Conserved strings in an Ising–XXZ model on a square

Each site has a spin ½ with Pauli matrices X, Y, Z, and a string is a product of these. Find the lowest eigenvalue E₀, and the next, of
  (a) H = −3Z₁Z₂ − 3Z₁Z₄ − 3Z₂Z₃ − 3Z₃Z₄ + X₂X₃ + Y₂Y₃ + X₁X₄ + Y₁Y₄
  (b) H = −2Z₁Z₂ − 2Z₁Z₄ − 2Z₂Z₃ − 2Z₃Z₄ + X₁X₄ + Y₁Y₄ + X₂X₃ + Y₂Y₃

Lower bounds are rounded down. Percentages come from the rounded numbers as printed.

(a) A sum Σ aP of mutually anticommuting strings squares to Σ a², so it is at least −√(Σ a²). Splitting the terms into such groups,
  −3Z₁Z₂ + X₂X₃ ≥ −√(9 + 1) = −√10
  −3Z₃Z₄ + Y₁Y₄ ≥ −√(9 + 1) = −√10
  −3Z₂Z₃ + Y₂Y₃ + X₁X₄ − 3Z₁Z₄ ≥ −8 (term by term)
and E₀ ≥ −8 − 2√10 ≥ −14.3246.

The independent strings q₁ = Z₂Z₃, q₂ = Z₁Z₄ and q₃ = X₁X₂X₃X₄ commute with each other and with every term, so each can be set to ±1. Since Z₃Z₄ = q₁q₂·Z₁Z₂, Y₂Y₃ = −q₁·X₂X₃, X₁X₄ = q₃·X₂X₃, Y₁Y₄ = −q₂q₃·X₂X₃, Z₁Z₄ = q₂, Z₂Z₃ = q₁,
  H = −3q₂ − 3q₁ + (−3 − 3q₁q₂)Z₁Z₂ + (1 − q₁ + q₃ − q₂q₃)X₂X₃.
Here Z₁Z₂ and X₂X₃ anticommute. In a sector their sum is traceless, and gives a square root with either sign.

Each row is a sector. Its lowest level is the constant, if any, minus the length of each vector of coefficients.
q₁ q₂ q₃ | constant | coefficients of Z₁Z₂, X₂X₃ | lowest level
+ + + | −6 | (−6, 0) | −12
+ + − | −6 | (−6, 0) | −12
+ − + | 0 | (0, 2) | −2
+ − − | 0 | (0, −2) | −2
− + + | 0 | (0, 2) | −2
− + − | 0 | (0, 2) | −2
− − + | 6 | (−6, 4) | 6 − 2√13 ≈ −1.211
− − − | 6 | (−6, 0) | 0

Each choice of the q's and of the roots' signs holds one state. So E₀ = −12, with two states. The next level is −2, and the gap is 10. The first bound was 19% too low.

(b) Grouping the terms,
  −2Z₁Z₂ + X₂X₃ ≥ −√(4 + 1) = −√5
  −2Z₃Z₄ + Y₁Y₄ ≥ −√(4 + 1) = −√5
  −2Z₂Z₃ + Y₂Y₃ + X₁X₄ − 2Z₁Z₄ ≥ −6 (term by term)
and E₀ ≥ −6 − 2√5 ≥ −10.4722.

Since Z₃Z₄ = q₁q₂·Z₁Z₂, Y₁Y₄ = −q₂·X₁X₄, X₂X₃ = q₃·X₁X₄, Y₂Y₃ = −q₁q₃·X₁X₄, Z₁Z₄ = q₂, Z₂Z₃ = q₁,
  H = −2q₂ − 2q₁ + (−2 − 2q₁q₂)Z₁Z₂ + (1 − q₂ + q₃ − q₁q₃)X₁X₄.
Here Z₁Z₂ and X₁X₄ anticommute. In a sector their sum is traceless, and gives a square root with either sign.

q₁ q₂ q₃ | constant | coefficients of Z₁Z₂, X₁X₄ | lowest level
+ + + | −4 | (−4, 0) | −8
+ + − | −4 | (−4, 0) | −8
+ − + | 0 | (0, 2) | −2
+ − − | 0 | (0, 2) | −2
− + + | 0 | (0, 2) | −2
− + − | 0 | (0, −2) | −2
− − + | 4 | (−4, 4) | 4 − 4√2 ≈ −1.657
− − − | 4 | (−4, 0) | 0

Each choice of the q's and of the roots' signs holds one state. So E₀ = −8, with two states. The next level is −2, and the gap is 6. The first bound was 31% too low.